Bounds on the magnetization curve of the mixed-spin (1, 1/2) Heisenberg antiferromagnet on a partly diamond-decorated square-octagon lattice, J = (1/5, 1/5, 1)

Spins 1 (A sites) and 1/2 (B sites) sit on the infinite square-octagon lattice with each bond of one kind replaced by a bonded pair of sites, each joined to both its ends. Its 2D cell has eight sites (A1 to A4, B1 to B4), and A4(−1,0) is A4 shifted by (−1,0) cells. Each cell's 14 bonds form three symmetry classes:
class 1, J₁ = 1/5: A1–A3, A1–A4(−1,0), A2–A3(0,−1), A2–A4(−1,−1) (original bonds, making squares)
class 2, J₂ = 1/5: A1–B1, A1–B3, A2–B1, A2–B3, A3–B2, A3–B4, A4–B2, A4–B4 (making squares)
class 3, J₃ = 1: B1–B3, B2–B4 (making dimers)
H = Σ J Sᵢ·Sⱼ − h Σ Sᶻᵢ counts each bond once, with ħ = 1. Bound the ground-state energy per site e at every h ≥ 0, and the field h* at which all spins become polarized.

Decimal bounds and ranges are rounded outwards (lower ends down, upper ends up), the cone's coefficient of sin²θ up and its highest h down. Nonzero gaps and the trial energy's size come from the rounded bounds.

Let c₁, c₂, c₃ be the mean of ⟨S·S⟩ over each class, and m that of ⟨Sᶻ⟩, which by site letter is m = (1/2)m(A) + (1/2)m(B). Then e = (1/10)c₁ + (1/5)c₂ + (1/4)c₃ − hm. A piece with total spin T has Tᶻ ≤ T, so any rising line under its levels, plotted against T, is an operator inequality in Tᶻ. Averaged over the piece's symmetry copies, it holds for these means in any state. S₁, S₂, … are a piece's spins as listed, and a sum of spins shares its letter with its quantum number.

The bond A1–A3 has levels −2, −1, 1 at T = 0, 1, 2, so c₁ ≥ max[−2, 2m(A) − 2, 4m(A) − 3].
The bond B1–A1 has levels −1, 1/2 at T = 1/2, 3/2, so c₂ ≥ max[−1, (3/2)m(A) + (3/2)m(B) − 7/4].
The bond B1–B3 has levels −3/4, 1/4 at T = 0, 1, so c₃ ≥ max[−3/4, 2m(B) − 3/4].
(a) On the triangle {B1, B3, A2}, T = S₁+S₂+S₃ gives S₁·S₂ + S₁·S₃ + S₂·S₃ = (1/2)T(T+1) − 7/4. Its lowest level for each T is −7/4, −3/4, 5/4 at T = 0, 1, 2, and Tᶻ averages to m(A) + 2m(B). So
  2c₂ + c₃ ≥ max[−7/4, m(A) + 2m(B) − 7/4, 2m(A) + 4m(B) − 11/4].
(b) On the braced square {A1, A2, B1, B3}, K = S₁+S₂, L = S₃+S₄ and T = K+L give K·L + 3S₃·S₄ = (1/2)T(T+1) + L(L+1) − (1/2)K(K+1) − 9/4. Its lowest level for each T is −9/4, −9/4, −9/4, 11/4 at T = 0, 1, 2, 3, and Tᶻ averages to 2m(A) + 2m(B). So
  4c₂ + 3c₃ ≥ max[−9/4, 10m(A) + 10m(B) − 49/4].
(c) On the square {A1, A2(0,1), A3, A4(−1,0)} (opposite corners first), K = S₁+S₂, L = S₃+S₄ and T = K+L give K·L = (1/2)T(T+1) − (1/2)L(L+1) − (1/2)K(K+1). Its lowest level for each T is −6, −5, −3, 0, 4 at T = 0, 1, 2, 3, 4, and Tᶻ averages to 4m(A). So
  4c₁ ≥ max[−6, 4m(A) − 6, 8m(A) − 7, 12m(A) − 9, 16m(A) − 12].

Minimizing e under these, with c₁ ≤ 1, c₂ ≤ 1/2, c₃ ≤ 1/4, |m(A)| ≤ 1 and |m(B)| ≤ 1/2, gives a broken line:
h | optimal c₁, c₂, c₃ | optimal m(A), m(B) | e ≥
0 to 1/5 | −3/2, 0, −3/4 | 0, 0 | −27/80
1/5 to 2/5 | −5/4, 0, −3/4 | 1/4, 0 | −5/16 − (1/8)h
2/5 to 7/10 | −3/4, −1/4, −5/12 | 1/2, 1/6 | −11/48 − (1/3)h
7/10 to 1 | 0, −1/8, −7/12 | 3/4, 1/12 | −41/240 − (5/12)h
1 to 7/5 | 1, 0, −3/4 | 1, 0 | −7/80 − (1/2)h
above 7/5 | 1, 1/2, 1/4 | 1, 1/2 | 21/80 − (3/4)h
As e is concave in h, and its slope is at least −3/4, only the corners need proof, each by a positive combination of the inequalities. For example:
  h = 0: e = (1/10)c₃ + (1/20)(4c₂ + 3c₃) + (1/10)c₁ ≥ −3/40 − 9/80 − 3/20 = −27/80
  h = 7/10: e = (1/8)(c₃ − 2m(B)) + (1/20)(2c₂ + c₃ − m(A) − 2m(B)) + (1/40)(4c₂ + 3c₃) + (1/10)(c₁ − 3m(A)) ≥ −3/32 − 7/80 − 9/160 − 9/40 = −37/80
  h = 7/5: e = (1/10)(−m(A)) + (1/10)(c₁ − 4m(A)) + (3/20)(c₃ − 2m(B)) + (1/10)(2c₂ + c₃ − 2m(A) − 4m(B)) ≥ −1/10 − 3/10 − 9/80 − 11/40 = −63/80

Trial states give upper bounds. In the cone state the spins have azimuth 0° at A1, 0° at A2, 180° at A3, 180° at A4, 255° at B1, 75° at B2, 120° at B3, 300° at B4 in every cell, and one polar angle θ. So e ≤ −0.1821 sin²θ + (21/80) cos²θ − (3/4)h cos θ, which is least at cos θ ≈ 0.8435 h, up to 1.
State 1 has each class-3 bond at its lowest level with T = Tᶻ = 0, and the other spins up: c₁ = 1, c₂ = 0, c₃ = −3/4 and m = 1/2, so e ≤ −7/80 − (1/2)h.
State 2 has all spins up: c₁ = 1, c₂ = 1/2, c₃ = 1/4 and m = 3/4, so e ≤ 21/80 − (3/4)h.

The pieces are added one at a time below. Gaps are relative to 0.182, the size of the trial energy at h = 0. The last column is what the inequalities allow once e is at most the trial energy, before that is rounded.
h | e ≥ from bonds | with (a) | with (b) | with (c) | e ≤ | gap | m over its saturated value
0 | −0.588 | −0.488 | −0.388 | −0.338 | −0.182 (cone) | 86% | ≤ 0.54
0.2 | −0.588 | −0.488 | −0.388 | −0.338 | −0.194 (cone) | 79% | ≤ 0.66
0.4 | −0.588 | −0.488 | −0.388 | −0.363 | −0.287 (state 1) | 42% | ≤ 0.67
0.6 | −0.638 | −0.488 | −0.455 | −0.430 | −0.387 (state 1) | 24% | 0.16 to 0.67
0.8 | −0.688 | −0.538 | −0.521 | −0.505 | −0.487 (state 1) | 9.9% | 0.41 to 0.67
1 | −0.738 | −0.588 | −0.588 | −0.588 | −0.587 (state 1) | 0% (both are −47/80) | 0.55 to 0.67
1.2 | −0.788 | −0.688 | −0.688 | −0.688 | −0.687 (state 1) | 0% (both are −11/16) | 2/3

For 1 < h < 7/5 the lower bound meets state 1, which proves a magnetization plateau at m = 1/2, or 2/3 of saturation. Above h = 7/5 the lower bound equals the polarized state's energy, so h* ≤ 7/5 = 1.4. The cone is lower than that state up to h = 1.185. Small tilts εu, with u = 0, 0, 0, 0, 1, 0, −1, 0 on A1, A2, A3, A4, B1, B2, B3, B4, do better. As Σ(uᵢ − uⱼ)² is 0, 4 and 4 by class, they change a cell's energy by ε²/2 times hΣSᵢuᵢ² − ΣJSᵢSⱼ(uᵢ − uⱼ)² = h − 7/5, which is negative for h < 7/5. So h* = 7/5 exactly.